Weighted clusters for the spin-1 bilinear-biquadratic model on the Union Jack lattice, J = (1, 1), b = 0.5

Spins 1 sit on the infinite Union Jack lattice (the dual of the tiling 4.8²). Its 2D cell has two sites (A, B), and A(1,0) is A shifted by (1,0) cells. Each cell's six bonds form two symmetry classes:
class 1, J₁ = 1: A–A(1,0), A–A(0,1) (making a connected net)
class 2, J₂ = 1: A–B, A–B(1,0), A–B(0,−1), A–B(1,−1) (making a connected net)
H = Σ J [Sᵢ·Sⱼ + b (Sᵢ·Sⱼ)²] counts each bond once, with b = 0.5 and ħ = 1. Bound the ground-state energy per site, e.

Bounds are rounded outwards (lower ones down, upper ones up). Gaps and percentages come from the printed numbers.

Let c₁, c₂ be the means of ⟨S·S⟩ over each class and q₁, q₂ those of ⟨(S·S)²⟩ over each class. Then e = c₁ + 2c₂ + 0.5 q₁ + q₂. One bond has S·S = −2, −1, 1 at total spin 0, 1, 2, with levels 0, −0.5, 1.5. Term by term, e ≥ −3 × 0.5 = −1.5000.

Any state bounds e from above. These repeat a unit along the given cell vectors, perhaps with commuting or disjoint gates on top, so that interval arithmetic can evaluate them on the infinite lattice.
optimized unit | repeated by | e ≤
four unentangled spins | (1,1) (1,−1) | 0.7942
two 10-site clusters | (3,−1) (1,3) | 0.5741
one 8-site cluster joined by two 3-site and one 2-site gate | (2,−2) (1,1) | 0.5025

For Anderson's cluster bound, spread one cell's total couplings, 2 for c₁, 4 for c₂, 1 for q₁ and 2 for q₂, over the matching terms in a cluster, to make an operator W. Averaged over its symmetry copies, ⟨W⟩ = 2e in the ground state, so e ≥ λ/2 for its lowest eigenvalue λ. The weights can be tuned, and other terms added with weights that cancel over equivalent places, since neither changes that average. These are six of 40 clusters tried with tuned weights, each the best trade-off of bound and simplicity in its size range, except V, picked as a weaker contrast:
I, B with three of its four neighbours: B, A(−1,1), A(−1,0), A(0,1)
II, B with its four neighbours: B, A, A(−1,0), A(0,1), A(−1,1)
III, a class-2 bond with five of its eight neighbours: A, B, B(1,−1), A(−1,0), A(0,1), B(1,0), B(0,−1)
IV, A with seven of its eight neighbours: A, A(−1,0), B, B(0,−1), A(0,1), A(0,−1), B(1,0), B(1,−1)
V, a class-1 square with four of its 17 neighbours: A, A(1,0), A(1,1), A(0,1), B(0,1), B(0,−1), B(2,1), B(2,−1)
VI, A with its eight neighbours: A, B, B(1,0), B(0,−1), B(1,−1), A(1,0), A(−1,0), A(0,1), A(0,−1)

The table has certified lower bounds on e, with the number of free weights in brackets. The gap is from a row's best bound to the best trial state's energy, relative to 1.4975, that state's depth below the infinite-temperature energy 2.
cluster | sites | bonds by class | equal weights | tuned weights | added pair terms | added four-site terms | gap | seconds
I | 4 | 2+3 | −0.5399 | −0.3670 (2) | none free | none free | 58% | 0.1
II | 5 | 4+4 | −0.2483 | none free | none free | none free | 50% | 0.1
III | 7 | 2+8 | −0.0718 | 0.0792 (8) | 0.0839 (14) | 0.0921 (33) | 27% | 2
IV | 8 | 3+10 | 0.0448 | 0.2085 (10) | 0.2100 (18) | 0.2154 (72) | 19% | 13
V | 8 | 4+4 | −0.8489 | none free | none free | none free | 90% | 0.1
VI | 9 | 4+12 | 0.1532 | 0.2651 (2) | none free | not run | 16% | 1
On VI, tuned weights close 32% of the gap from 0.1532 and added pair terms none. The 7 sites of III beat the 8 of V by 0.941.

Number the sites of VI from 1 to 9. Each row's terms share its weight evenly.
for | terms | equal weight | mean in a ground state of that W | tuned weight
c₁ | 1–6, 1–7, 1–8, 1–9 | 2 | −0.696 | 2
c₂ | 1–2, 1–3, 1–4, 1–5 | 4/3 | −0.482 | 3.432
c₂ | 2–7, 2–8, 3–6, 3–8, 4–7, 4–9, 5–6, 5–9 | 8/3 | −0.621 | 0.568
q₁ | 1–6, 1–7, 1–8, 1–9 | 1 | 1.474 | 1
q₂ | 1–2, 1–3, 1–4, 1–5 | 2/3 | 1.290 | 2.185
q₂ | 2–7, 2–8, 3–6, 3–8, 4–7, 4–9, 5–6, 5–9 | 4/3 | 1.246 | −0.185
Equal weights let c₂ be −0.621 on 2–7 but −0.482 on the equivalent 1–2. Tuning gives these two terms the weights 0.071 and 0.86, and both means become −0.634 in a mixture of the tuned W's lowest states. For total Sᶻ = 2, 3, 4, 5, 6, W's lowest levels are 0.5303, 0.5302, 0.5302, 0.5787, 0.6707, and no other sector goes below the least of them. With these rounded weights, interval Cholesky factorization proves W ≥ 0.5302, so e ≥ 0.2651.

So 0.2651 ≤ e ≤ 0.5025, which is 0.2917 to 0.5291 below the unentangled state's 0.7942. Diagonalizing 12 sites with periods (2,−2) (1,2) gives an uncertified 0.5872, which the upper bound rules out for the infinite lattice.
uncertified mean | optimum of cluster VI | best trial state | difference × coefficient in e
c₁ | −0.5315 | −0.5282 | 0.0033
c₂ | −0.6342 | −0.5514 | 0.1656
q₁ | 1.3642 | 1.4769 | 0.0564
q₂ | 1.3829 | 1.3949 | 0.0120
The last column adds up to 0.2373, which differs from cluster VI's gap of 0.2374 owing to rounding.

Retuning cluster IV, without added terms, at other values of b gives these bounds, beside its uncertified means:
b | e ≥ | c₁ | c₂ | q₁ | q₂
−0.1 | −2.4902 | −0.51 | −0.73 | 1.59 | 1.77
0.1 | −1.5208 | −0.55 | −0.72 | 1.44 | 1.59
0.3 | −0.6305 | −0.57 | −0.68 | 1.36 | 1.48
0.7 | 1.0034 | −0.54 | −0.58 | 1.29 | 1.29
0.9 | 1.7598 | −0.51 | −0.52 | 1.29 | 1.20
1.3 | 3.0773 | −0.31 | −0.31 | 1.01 | 1.03
Used as a trial state at another b, the original ground state has energy e + (q₁ + 2q₂)(b − 0.5), which can't be below that row's bound. Since e ≤ 0.5025, b = 1.3 gives q₁ + 2q₂ ≥ (3.0773 − 0.5025)/0.8 ≥ 3.218 and b = −0.1 gives q₁ + 2q₂ ≤ (−2.4902 − 0.5025)/(−0.6) ≤ 4.988.